Which solvable potential comes closest to a Coulomb potential with an exponential well?

In the continuum in three dimensions, H = −½∇² + V(r) in atomic units, with V(r) = −1/r − 0.5e^(−0.25r). With n radial nodes, bound the levels (n = 0, ℓ = 0), (n = 0, ℓ = 1), (n = 1, ℓ = 1) and (n = 2, ℓ = 0) by pointwise comparison with solvable potentials. Errors, in brackets, are relative to the binding energy.

Bounds are rounded outwards (lower ones down, upper ones up). Errors and the gap come from the printed numbers.

Let U be V plus the centrifugal term. If U − W ≥ c everywhere, min–max puts each level above c plus W's level, and U − W ≤ c puts it below. Each c is proved in interval arithmetic, for rounded parameters. Only some of the forms tried are listed. On each side the last is the best, leaving aside any that barely improves on a simpler one. Errors are measured from the middle of the node count's interval.

For n = 0, ℓ = 0, U = −1/r − 0.5e^(−0.25r), and a validated node count gives −0.85804 < E < −0.85803.
- The Coulomb form, W = ½[s(s − 1)/r² − b/r], has the level ½[−b²/(2n + 2s)²]. With s = 1 and b = 2.17: W = −1.085/r and U − W ≥ −0.3049, tightest at r ≈ 0.93. Adding ½[−(2.17/2)²] ≈ −0.5886 gives E ≥ −0.894 (4.2%).
- From below, the search found no gain from moving s away from 1 in the Coulomb form.
- Kratzer, with s = 1.22 and b = 2.99: W = 0.1342/r² − 1.495/r and U − W ≤ 0.0221, tightest at r ≈ 0.59 and 18. Adding ½[−(2.99/2.44)²] ≈ −0.7508 gives E ≤ −0.728 (15%).
- The trigonometric Rosen–Morse form, W = ½[s(s − 1)α²/sin²(αr) − bα cot(αr)], has the level ½[−b²/(2n + 2s)² + α²(n + s)²] inside a wall at π/α. With α = 0.45, s = 1.01 and b = 2.06: W = 0.001022625/sin²(0.45r) − 0.4635 cot(0.45r) and U − W ≤ −0.43384, tightest at r ≈ 1.5. Adding ½[0.4545² − (2.06/2.02)²] ≈ −0.41671 gives E ≤ −0.8505 (0.88%).
The gap is 5.1%. This is how far the two best curves lie from U:
r | 0.26 | 0.61 | 1.2 | 2.1 | 3.2
probability inside r | 2% | 15% | 50% | 85% | 98%
Coulomb, below | 0.1633 | 0.0150 | 0.0053 | 0.0496 | 0.1068
trigonometric Rosen–Morse, above | 0.0124 | 0.0028 | 0.0005 | 0.0047 | 0.0434

For n = 0, ℓ = 1, U = −1/r − 0.5e^(−0.25r) + 1/r², and a validated node count gives −0.32700 < E < −0.32699.
- Coulomb, with s = 2 and b = 2.94: W = 1/r² − 1.47/r and U − W ≥ −0.0806, tightest at r ≈ 2.7. Adding ½[−(2.94/4)²] ≈ −0.2701 gives E ≥ −0.351 (7.3%).
- The Pöschl–Teller form, W = ½[α²s(s − 1)/sinh²(αr) − α²b(b + 1) sech²(αr)], has the level ½[−α²(b − s − 2n)²] if b > s + 2n. With α = 0.33, s = 1.48 and b = 2.87: W = 0.03868128/sinh²(0.33r) − 0.604770705 sech²(0.33r) and U − W ≥ −0.2339, tightest at r ≈ 1.5 and 3.9. Adding ½[−(0.33·1.39)²] ≈ −0.1052 gives E ≥ −0.340 (4.0%).
- Pöschl–Teller, with α = 0.23, s = 2 and b = 5.22: W = 0.0529/sinh²(0.23r) − 0.85878918 sech²(0.23r) and U − W ≤ 0.0003, tightest at r ≈ 3.2 and ∞. Adding ½[−(0.23·3.22)²] ≈ −0.2742 gives E ≤ −0.273 (17%).
- Kratzer, with s = 2.55 and b = 4.48: W = 1.97625/r² − 2.24/r and U − W ≤ 0.0735, tightest at r ≈ 2.2 and 9.7. Adding ½[−(4.48/5.1)²] ≈ −0.3858 gives E ≤ −0.312 (4.6%).
- Trigonometric Rosen–Morse, with α = 0.19, s = 2.17 and b = 3.02: W = 0.045827145/sin²(0.19r) − 0.2869 cot(0.19r) and U − W ≤ −0.16601, tightest at r ≈ 1.5 and 4.2. Adding ½[0.4123² − (3.02/4.34)²] ≈ −0.15711 gives E ≤ −0.3231 (1.2%).

For n = 1, ℓ = 1, U = −1/r − 0.5e^(−0.25r) + 1/r², and a validated node count gives −0.13269 < E < −0.13268.
- Coulomb, with s = 2 and b = 3.47: W = 1/r² − 1.735/r and U − W ≥ −0.0002, tightest at r ≈ 4.0 and ∞. Adding ½[−(3.47/6)²] ≈ −0.1672 gives E ≥ −0.168 (27%).
- Pöschl–Teller, with α = 0.22, s = 1.33 and b = 4.56: W = 0.01062138/sinh²(0.22r) − 0.61355712 sech²(0.22r) and U − W ≥ −0.11, tightest at r ≈ 1.5 and 7.8. Adding ½[−(0.22·1.23)²] ≈ −0.0366 gives E ≥ −0.147 (11%).
- Pöschl–Teller, with α = 0.14, s = 2 and b = 6.76: W = 0.0196/sinh²(0.14r) − 0.51408448 sech²(0.14r) and U − W ≤ 0.0003, tightest at r ≈ 6.3 and ∞. Adding ½[−(0.14·2.76)²] ≈ −0.0747 gives E ≤ −0.074 (44%).
- Kratzer, with s = 2.53 and b = 4.43: W = 1.93545/r² − 2.215/r and U − W ≤ 0.07111, tightest at r ≈ 2.1 and 10. Adding ½[−(4.43/7.06)²] ≈ −0.19686 gives E ≤ −0.1257 (5.3%).
- Trigonometric Rosen–Morse, with α = 0.078, s = 2.36 and b = 3.87: W = 0.0097636032/sin²(0.078r) − 0.15093 cot(0.078r) and U − W ≤ 0.00404, tightest at r ≈ 1.7 and 8.2. Adding ½[0.26208² − (3.87/6.72)²] ≈ −0.13148 gives E ≤ −0.1274 (4.0%).

For n = 2, ℓ = 0, U = −1/r − 0.5e^(−0.25r), and a validated node count gives −0.1171 < E < −0.1170.
- Coulomb, with s = 1 and b = 3.47: W = −1.735/r and U − W ≥ −0.0002, tightest at r ≈ 4.0 and ∞. Adding ½[−(3.47/6)²] ≈ −0.1672 gives E ≥ −0.168 (44%).
- Coulomb, with s = 1 and b = 2: W = −1/r and U − W ≤ 0, tightest at r = ∞. Adding ½[−(2/6)²] ≈ −0.0556 gives E ≤ −0.055 (53%).
- Kratzer, with s = 1.55 and b = 3.7: W = 0.42625/r² − 1.85/r and U − W ≤ 0.0436, tightest at r ≈ 1.2 and 13. Adding ½[−(3.7/7.1)²] ≈ −0.1358 gives E ≤ −0.092 (21%).
- Trigonometric Rosen–Morse, with α = 0.11, s = 1.19 and b = 2.82: W = 0.001367905/sin²(0.11r) − 0.1551 cot(0.11r) and U − W ≤ −0.0635, tightest at r ≈ 0.61 and 9.5. Adding ½[0.3509² − (2.82/6.38)²] ≈ −0.0361 gives E ≤ −0.099 (15%).

By these comparisons, the step from (n = 1, ℓ = 1) up to (n = 2, ℓ = 0) is between −0.041 and 0.048, which leaves their order open.